Ground state of 19 particles with the Coulomb repulsion 1/r on a sphere under gravity

19 identical classical particles lie on the sphere ρ² + z² = 1, each with the energy U = 10(1 + z) (ρ is the distance from the z axis). Each of the 171 pairs adds v = 1/r, with r the straight-line distance. Enclose the lowest energy E₀ over all configurations.

Bounds are rounded outwards (lower ones down, upper ones up). Gaps come from the printed bounds.

The tangent in r² at r = 1.45 gives v ≥ 1.0344 − 0.16401r² (rounded outwards). All points lie in a ball of squared radius 1, so Σ_pairs r² ≤ 361, while U ≥ 0, and E₀ ≥ 117.

The best of 600 numerical descents (point group Cs), with its particles grouped by place on the meridian, and with distances and energies from the unrounded positions:
particles | ρ | z | azimuths φ (°) | nearest r | ΣU | Σv within
8 | 0.95 to 0.96 | −0.32 to −0.28 | 0 45 87 137 179 224 272 312 | 0.56 to 0.59 | 55.649 | 23.616
8 | 0.6 to 0.73 | −0.8 to −0.68 | 22 67 112 157 202 248 292 336 | 0.51 to 0.53 | 21.433 | 32.783
3 | 0.28 to 0.29 | −0.959 | 112 230 354 | 0.489 | 1.239 | 6.094
Pairs between rows add 63.120 (1 with 2), 20.761 (1 with 3), 34.402 (2 with 3). The total, verified and rounded up, gives E₀ ≤ 259.097.

Let K(x, x′) = Σ_m K_m(s, s′) cos m(φ − φ′), s being the place on the meridian. If each K_m is a positive semidefinite form in a few functions of s, then Σ_ij K, with i = j included, is a sum of squares. Subtracting it and sharing the one-body terms among the pairs gives E₀ ≥ 171 min [v − 2K(x, x′) + W(x) + W(x′)] with W = [U − K(x, x)]/18. With functions adapted to the trial configuration above, a semidefinite program picks K at sampled positions, and the minimum is then bounded rigorously on small cells that cover all positions. Its dual, the relaxed optimum, is a pair distribution that no configuration need have. The table gives its (uncertified) particle count and mean z in zones cut midway between the rows above. Gaps are relative to 19a|v′(a)| = 36.6, with a = 0.519 the median nearest distance.
functions for m = 0, 1, … | relaxed optimum | lower bound | gap | seconds
5 2 1 | 5.85 at −0.37, 8.85 at −0.69, 4.3 at −0.92 | 239.9 | 52% | 4.4
6 3 3 1 1 | 4.25 at −0.21, 11.35 at −0.69, 3.4 at −0.95 | 250.23 | 24% | 4.7
8 6 5 3 3 1 1 | 7.62 at −0.34, 8.49 at −0.72, 2.89 at −0.94 | 257.10 | 5.5% | 5.9
11 9 8 6 5 4 3 2 1 1 | 8.53 at −0.32, 7.22 at −0.74, 3.25 at −0.95 | 258.806 | 0.80% | 12
13 12 11 10 9 8 7 6 5 4 2 1 1 | 8.37 at −0.32, 7.6 at −0.74, 3.03 at −0.96 | 258.929 | 0.46% | 20

A harmonic costs nothing on a thin ring where its own sum vanishes. On the trial's first row of 8, the unrounded angles give Σ_ij cos m(φ − φ′) = 0.0008, 7×10⁻⁵, 0.27, 0.003, 0.76, 0.02, 0.04, 60.04, 0.06, 0.02, 3.42, 0.02 for m = 1 to 12. Of the best kernel's gap of 0.168 (with shares from unrounded values), 15% is the trial's Σ_ij K, led by m = 0 (7%) and m = 3 (3%). Passing from sampled positions to whole cells loses 58%, and the rest is pairs above the minimum.

The number n of particles with z > cos(21π/32) ≈ −0.471 is 8 in the trial and 8.28 in the best kernel's relaxed optimum. Adding up the table's zones by their means would give 8.37, but the cut runs through a zone. Once n is fixed, pairs with two, one or no particles there can have separate minima. For n = 8 a new kernel gives 28 × 1.514462 + 88 × 1.514179 + 55 × 1.514694 ≥ 258.960. One more kernel is made for n = 0 to 7 together and one for n = 9 to 19 together (42 s in all), and each n takes the best bound from any kernel, the earlier ones included:
n | E, at least
0 to 2 | 259.107
3 | 259.080
4 | 259.055
5 | 259.030
6 | 259.005
7 | 258.982
8 | 258.960
9 | 258.982
10 | 259.043
11 to 19 | 259.100
Bounds above 259.097 rule out all but n = 3 to 10 for a ground state. In all, 258.960 ≤ E₀ ≤ 259.097, a gap of 0.37% against the tangent's 388%.